A ground-state bootstrap for the Heisenberg chain with three-spin hopping

Each site n ∈ ℤ has a spin ½, with Pauli matrices Xₙ, Yₙ, Zₙ, and

H = Σₙ [XₙXₙ₊₁ + YₙYₙ₊₁ + 0.75 (XₙZₙ₊₁Xₙ₊₂ + YₙZₙ₊₁Yₙ₊₂) + ZₙZₙ₊₁].

Without a trial state, bound ⟨XₙXₙ₊₁⟩ and the energy per site, e, in every translation-invariant ground state.

Bounds are rounded outwards (lower ones down, upper ones up). Widths and percentages come from the printed bounds.

A ground state is stationary and no local operator A can lower its energy, so ⟨[H, A]⟩ = 0 and ⟨A†[H, A]⟩ ≥ 0. Here

[H, Xₙ] = 2i(−Yₙ₋₁Zₙ + Zₙ₋₁Yₙ + YₙZₙ₊₁ − ZₙYₙ₊₁ − 0.75Yₙ₋₂Zₙ₋₁Zₙ + 0.75Xₙ₋₁YₙXₙ₊₁ + 0.75Yₙ₋₁YₙYₙ₊₁ − 0.75ZₙZₙ₊₁Yₙ₊₂),
[H, Yₙ] = 2i(Xₙ₋₁Zₙ − Zₙ₋₁Xₙ − XₙZₙ₊₁ + ZₙXₙ₊₁ + 0.75Xₙ₋₂Zₙ₋₁Zₙ − 0.75Xₙ₋₁XₙXₙ₊₁ − 0.75Yₙ₋₁XₙYₙ₊₁ + 0.75ZₙZₙ₊₁Xₙ₊₂),
[H, Zₙ] = 2i(−Xₙ₋₁Yₙ + Yₙ₋₁Xₙ + XₙYₙ₊₁ − YₙXₙ₊₁ − 0.75Xₙ₋₂Zₙ₋₁Yₙ + 0.75Yₙ₋₂Zₙ₋₁Xₙ + 0.75XₙZₙ₊₁Yₙ₊₂ − 0.75YₙZₙ₊₁Xₙ₊₂).

A semidefinite program over locally translation-invariant density matrices on four spins gives only ⟨XₙXₙ₊₁⟩ ≥ −1. Each line adds one equation, or the real part of one inequality, rescaled and with its strings translated to the origin. It was picked for its gain and brevity, from up to 12 violated ones tried at that step. Its value at the previous optimum and the program's new bound follow. Any last steps that gained almost nothing are left out.
- A = 2X₁ − iY₁Z₂: ⟨8X₁X₂ − 40Y₁Y₂ − 40Z₁Z₂ − 16Z₁Z₃ − 21X₁Z₂X₃ − 39Y₁Z₂Y₃⟩ ≥ 16 (was −8.00), and now ⟨XₙXₙ₊₁⟩ ≥ −0.962.
- A = X₁Y₂: ⟨3X₁X₂ − 3Y₁Y₂ + 4X₁X₂Z₃ − 4X₁Z₂X₃ + 4Y₁Z₂Y₃ − 4Z₁Y₂Y₃ − 3X₁Z₂Z₃X₄ + 3Y₁Z₂Z₃Y₄⟩ = 0 (was −2.79), and now ⟨XₙXₙ₊₁⟩ ≥ −0.954.
- A = 2X₂ + iY₁Z₂: ⟨8X₁X₂ − 40Y₁Y₂ − 40Z₁Z₂ − 16Y₁Y₃ − 21X₁Z₂X₃ − 39Y₁Z₂Y₃ − 12Z₁X₂X₃ − 12Y₁Z₃Y₄⟩ ≥ 16 (was 13.99), and now ⟨XₙXₙ₊₁⟩ ≥ −0.952.

Starting afresh from ⟨XₙXₙ₊₁⟩ ≤ 1:
- A = Y₁ − Y₂ + 2iX₁Z₂: ⟨28X₁X₂ + 28Z₁Z₂ + 8X₁X₃ + 8Z₁Z₃ − 3X₁X₂Z₃ + 15X₁Z₂X₃ + 21Y₁Z₂Y₃ − 3Z₁X₂X₃ + 6Z₁Y₂Y₃ + 6X₁Z₃X₄⟩ ≤ −16 (was 36.00), and now ⟨XₙXₙ₊₁⟩ ≤ 0.522.
- A = X₁Y₂: ⟨3X₁X₂ − 3Y₁Y₂ + 4X₁X₂Z₃ − 4X₁Z₂X₃ + 4Y₁Z₂Y₃ − 4Z₁Y₂Y₃ − 3X₁Z₂Z₃X₄ + 3Y₁Z₂Z₃Y₄⟩ = 0 (was 4.19), and now ⟨XₙXₙ₊₁⟩ ≤ 0.482.
- A = Z₁ − Z₂ − 2iX₁Y₂: ⟨14X₁X₂ + 14Y₁Y₂ + 4X₁X₃ + 4Y₁Y₃ + 9X₁Z₂X₃ + 3Y₁Y₂Z₃ + 9Y₁Z₂Y₃ + 3Z₁X₂X₃ + 3Y₁Z₂Y₄ + 3X₁Z₃X₄⟩ ≤ −8 (was −1.50), and now ⟨XₙXₙ₊₁⟩ ≤ 0.419.
- A = Y₂ + Y₁Z₂: ⟨8Z₁ − 19X₁X₂ − 5Y₁Y₂ − 16Z₁Z₂ − 22X₁Z₂X₃ + 4Y₁Y₂Z₃ − 2Y₁Z₂Y₃ + 4Z₁X₂X₃ − 3X₁Z₂Z₃X₄ + 3Y₁Z₂Z₃Y₄⟩ ≥ 0 (was −0.82), and now ⟨XₙXₙ₊₁⟩ ≤ 0.416.

Starting afresh from e ≤ 1.751:
- A = Z₁ − Z₂ + 2iY₁X₂: ⟨14X₁X₂ + 14Y₁Y₂ + 4X₁X₃ + 4Y₁Y₃ + 3X₁X₂Z₃ + 9X₁Z₂X₃ + 9Y₁Z₂Y₃ + 3Z₁Y₂Y₃ + 3X₁Z₂X₄ + 3Y₁Z₃Y₄⟩ ≤ −8 (was 33.00), and now e ≤ 0.314.
- A = Y₁ + iX₁Z₂: ⟨4X₁X₂ + 4Z₁Z₂ + 2Z₁Z₃ + 3X₁Z₂X₃ + 3Y₁Z₂Y₃⟩ ≤ −2 (was 1.44), and now e ≤ 0.002.
- A = Y₁Z₂ − Z₁Y₂: ⟨8X₁X₂ + 12Y₁Y₂ + 12Z₁Z₂ − 8X₁X₃ + 9X₁Z₂X₃ + 3Y₁Z₂Y₃ − 3X₁Z₂X₄ − 3X₁Z₃X₄⟩ ≤ 0 (was 7.86), and now e ≤ −0.100.

The state may be averaged over complex conjugation and over the Pauli strings that commute with H, which settles many equations. With the remaining ones that fit the window (for single strings A within it), and the inequalities of all A on k adjacent spins, the bounds are as follows. Widths are those of e, relative to the estimate |e| ≈ 1.87933 from the trial state below.

spins | k | equations | ⟨XₙXₙ₊₁⟩ | e | width / |e| | time
3 | 1 | 0 | −1 to 0.848 | −2.667 to 0.310 | 158% | 0.06 s
4 | 2 | 2 | −0.852 to 0.188 | −2.083 to −0.863 | 65% | 0.1 s
5 | 3 | 10 | −0.684 to −0.159 | −2.081 to −1.264 | 43% | 0.8 s
6 | 3 | 44 | −0.658 to −0.270 | −1.972 to −1.294 | 36% | 7 s

A matrix-product state of bond dimension 32 has ⟨XₙXₙ₊₁⟩ = −0.5942 and proves e ≤ −1.87933. On six spins:

conditions | ⟨XₙXₙ₊₁⟩
equations only | −0.724 to 0.779
equations, k = 1 | −0.724 to 0.490
equations, k = 2 | −0.701 to −0.014
equations, k = 3 | −0.658 to −0.270
e ≤ −1.87933 only | −0.785 to −0.424
equations, k = 3, e ≤ −1.87933 | −0.654 to −0.525

On six spins positivity alone gives e ≥ −1.972, and commutators add nothing to these digits. Without a trial state, the best bounds are −0.658 ≤ ⟨XₙXₙ₊₁⟩ ≤ −0.270 and −1.972 ≤ e ≤ −1.294. They come from the first table's row for six spins. The programs' certificates are not printed.